Moment hierarchy for the spin-1/2 Heisenberg model on the doubly decorated tungsten carbide net, J = (1, 1)

Spins 1/2 sit on the infinite tungsten carbide net with two extra sites in a row on every bond. Its 3D cell has 14 sites (A1, A2, B1 to B12), and B7(0,−1,−1) is B7 shifted by (0,−1,−1) cells. Each cell's 18 bonds form two symmetry classes:
class 1, J₁ = 1: A1–B1, A1–B2, A1–B4, A1–B5, A1–B8, A1–B12, A2–B3, A2–B6, A2–B7(0,−1,−1), A2–B9, A2–B10, A2–B11 (making six-arm stars)
class 2, J₂ = 1: B1–B7, B2–B3, B4–B11(0,0,1), B5–B6(−1,0,0), B8–B10(−1,0,1), B9–B12(0,−1,0) (making dimers)
H = Σ J Sᵢ·Sⱼ counts each bond once, with ħ = 1. Bound the ground-state energy per site, e.

Bounds and proved ranges are rounded outwards (lower ends down, upper ends up). Gaps and percentages come from the printed numbers.

Let c₁, c₂ be the means of ⟨S·S⟩ over each class. Then e = (6/7)c₁ + (3/7)c₂. Squares give a first bound. Their four-spin terms cancel by S×S = iS, and an unbonded pair is given its extreme S·S.
Let S be A1's spin, and L₁ the sum over B1, B2, B4, B5, B8, B12. For U = −4S − 0.5 L₁ + iS×L₁ and V = 2 + S·L₁,
  0 ≤ U†·U + V² = 16 + 14S·L₁ + L₁².
On average S·L₁ = 6c₁ and L₁² ≤ 12, so 84c₁ ≥ −28.
Let S be B1's spin, and L₁ the spin of A1 and L₂ the spin of B7. For U = −1.7 S − 0.3 L₁ − 0.5 L₂ + iS×(0.6 L₁ + L₂) and V = 0.9 + S·(0.6 L₁ + L₂),
  0 ≤ U†·U + V² = 2.9775 + 3.42 S·L₁ + 4.9 S·L₂ + 0.36 L₁² + 1.2 L₁·L₂ + L₂².
On average S·L₁ = c₁, S·L₂ = c₂, L₁² = 0.75, L₁·L₂ ≤ 0.25 and L₂² = 0.75, so 3.42 c₁ + 4.9 c₂ ≥ −4.2975.
Multiplying by 0.006643 and 0.08746 and adding gives e ≥ −0.56187 + R, with the remainder R = 0.00002 c₁ + 0.00002 c₂ (rounded away from zero). Since c₁ ≥ −3/4 and c₂ ≥ −3/4, R ≥ −0.00003. So e ≥ −0.5619.

Any state bounds e from above. These repeat a unit along the given cell vectors, perhaps with commuting or disjoint gates on top, so that interval arithmetic can evaluate them on the infinite lattice.
optimized unit | repeated by | e ≤
14 unentangled spins | (1,0,0) (0,1,0) (0,0,1) | −0.3214
14 spins with 18 commuting gates exp(−iθSᶻSᶻ), one a bond, in local axes | (1,0,0) (0,1,0) (0,0,1) | −0.4602
two 14-site clusters | (1,0,0) (0,1,0) (0,0,2) | −0.4515
one 14-site cluster joined by two 4-site and one 2-site gate | (1,0,0) (0,1,0) (0,0,1) | −0.4752

The matrix ⟨P†Q⟩ over any list of operators is positive semidefinite in every state. A ground state averaged over symmetries keeps its energy, so entries can be equated under translations and 24 point operations, and many vanish or coincide by spin symmetries and time reversal. Optimizing over the remaining entries, or moments, is a semidefinite program, whose dual certificate is verified in interval arithmetic. Lists are centred on A1 and B1, with 1 included, and reach is the sum of an operator's sites' distances from the centre, in bonds. For example, with A1, B1, B2 as sites 0 to 2, the matrix's real part, summed over components, includes
P \ Q | S₀ | S₁ | S₂ | iS₀×S₁ | iS₀×S₂
S₀ | 3/4 | c₁ | c₁ | −c₁ | −c₁
S₁ | c₁ | 3/4 | ⟨S₁·S₂⟩ | c₁ | 0
S₂ | c₁ | ⟨S₁·S₂⟩ | 3/4 | 0 | c₁
iS₀×S₁ | −c₁ | c₁ | 0 | 3/8 − (1/2)c₁ | (1/2)⟨S₁·S₂⟩
iS₀×S₂ | −c₁ | 0 | c₁ | (1/2)⟨S₁·S₂⟩ | 3/8 − (1/2)c₁

rung | operators added (how many at each centre) | moments | e ≥ | relative gap to −0.4752 | uncertified c₁, c₂ | seconds
1 | Sᵢ to reach 1 (7+3) | 6 | −0.9643 | 103% | −0.75, −0.75 | <0.1
2 | Sᵢ to reach 5 (79+59) | 163 | −0.9643 | 103% | −0.75, −0.75 | <0.1
3 | Sᵢ·Sⱼ on bonds to reach 9 (78+58) | 356 | −0.6870 | 45% | −0.48, −0.65 | 0.3
4 | Sᵢ×Sⱼ on bonds to reach 7 (48+28) | 544 | −0.5114 | 7.6% | −0.29, −0.61 | 0.9
5 | rank-2 SᵢSⱼ on bonds to reach 7 (48+28) | 544 | −0.5114 | 7.6% | −0.29, −0.61 | 0.9
6 | products of spins two steps apart to reach 2 (63+21) | 918 | −0.5044 | 6.1% | −0.28, −0.62 | 2
7 | three-spin products to reach 3 (84+28) | 1339 | −0.4984 | 4.9% | −0.28, −0.60 | 3
8 | Sᵢ to reach 6 (99+105); Sᵢ×Sⱼ on bonds to reach 11 (108+108); rank-2 SᵢSⱼ on bonds to reach 9 (78+58); products of spins two steps apart to reach 6 (171+141); three-spin products to reach 5 (84+68) | 4365 | −0.4956 | 4.3% | −0.28, −0.60 | 66
Rank 2 is the symmetric traceless part of the tensor product, and pairs two steps apart get all three products. Three-spin products live on connected triples, as Sᵢ(Sⱼ·Sₖ) and Sᵢ·(Sⱼ×Sₖ). The levels of a two-arm star require c₁ + c₂ ≥ −1, but rungs 1, 2 and 3 have −1.50, −1.50 and −1.13. Rung 4 has −0.90.

Starting from rung 7's −0.4984, each group of operators is either dropped or extended by one shell, and the extensions' gains were used to choose rung 8:
operators | e ≥ if dropped | next reach (how many) | moments | e ≥ if extended
Sᵢ | −0.5002 | 6 (99+105) | 1708 | −0.4984
Sᵢ·Sⱼ on bonds | −0.4987 | 11 (108+108) | 1579 | −0.4984
Sᵢ×Sⱼ on bonds | −0.5021 | 9 (78+58) | 1665 | −0.4977
rank-2 SᵢSⱼ on bonds | −0.4984 | 9 (78+58) | 1665 | −0.4984
products of spins two steps apart | −0.4990 | 4 (81+81) | 1741 | −0.4975
three-spin products | −0.5044 | 5 (84+68) | 1459 | −0.4983
Dropping three-spin products costs most, 0.006 or 26% of that rung's gap. Of the extensions that were run, that of products of spins two steps apart gains most, 0.0009 or 3.9% of that rung's gap. Adding Sᵢ·Sⱼ on bonds gained 0.2773 at first, but only 0.0003 of that is lost by dropping them now.

Rung 8 raises the −0.5619 worked out above to −0.4956, with a separate certificate that isn't printed. So −0.4956 ≤ e ≤ −0.4752, which is 0.1538 to 0.1742 below the unentangled state's −0.3214. Quantum Monte Carlo on 896 sites at temperature 1/40 gives an uncertified −0.4814 ± 0.0001, 70% of the way from the lower bound to the upper. Minimizing and maximizing a mean under rung 7 and e ≤ −0.4752 bounds it too.
symmetry-averaged mean | rung 8, uncertified | best trial state | proved range
c₁ | −0.276 | −0.265 | −0.317 to −0.213
c₂ | −0.605 | −0.579 | −0.683 to −0.475
S·S on A1–B3 (2 steps) | 0.178 | not run | 0.105 to 0.223
S·S on A1–A2 (3 steps) | −0.150 | not run | −0.361 to 0.080
S·S on A1–B6 (4 steps) | 0.117 | not run | −0.094 to 0.239
S·S on A1–B11 (4 steps) | 0.117 | not run | ≥ −0.148

At other values of the spin S, rung 7 and a state with commuting gates, its repeating unit and angles chosen afresh for each row, give these bounds, beside the rung's uncertified means, all divided by S²:
S | e/S² ≥ | e/S² ≤ | relative gap | c₁ | c₂ | S·S on A1–B3
1 | −1.5952 | −1.5246 | 4.6% | −1.06 | −1.59 | 0.84
3/2 | −1.4810 | −1.4391 | 2.9% | −1.05 | −1.36 | 0.90
2 | −1.4283 | −1.3987 | 2.1% | −1.04 | −1.26 | 0.92
5/2 | −1.3979 | −1.3751 | 1.7% | −1.03 | −1.20 | 0.94
3 | −1.3782 | −1.3597 | 1.4% | −1.03 | −1.16 | 0.95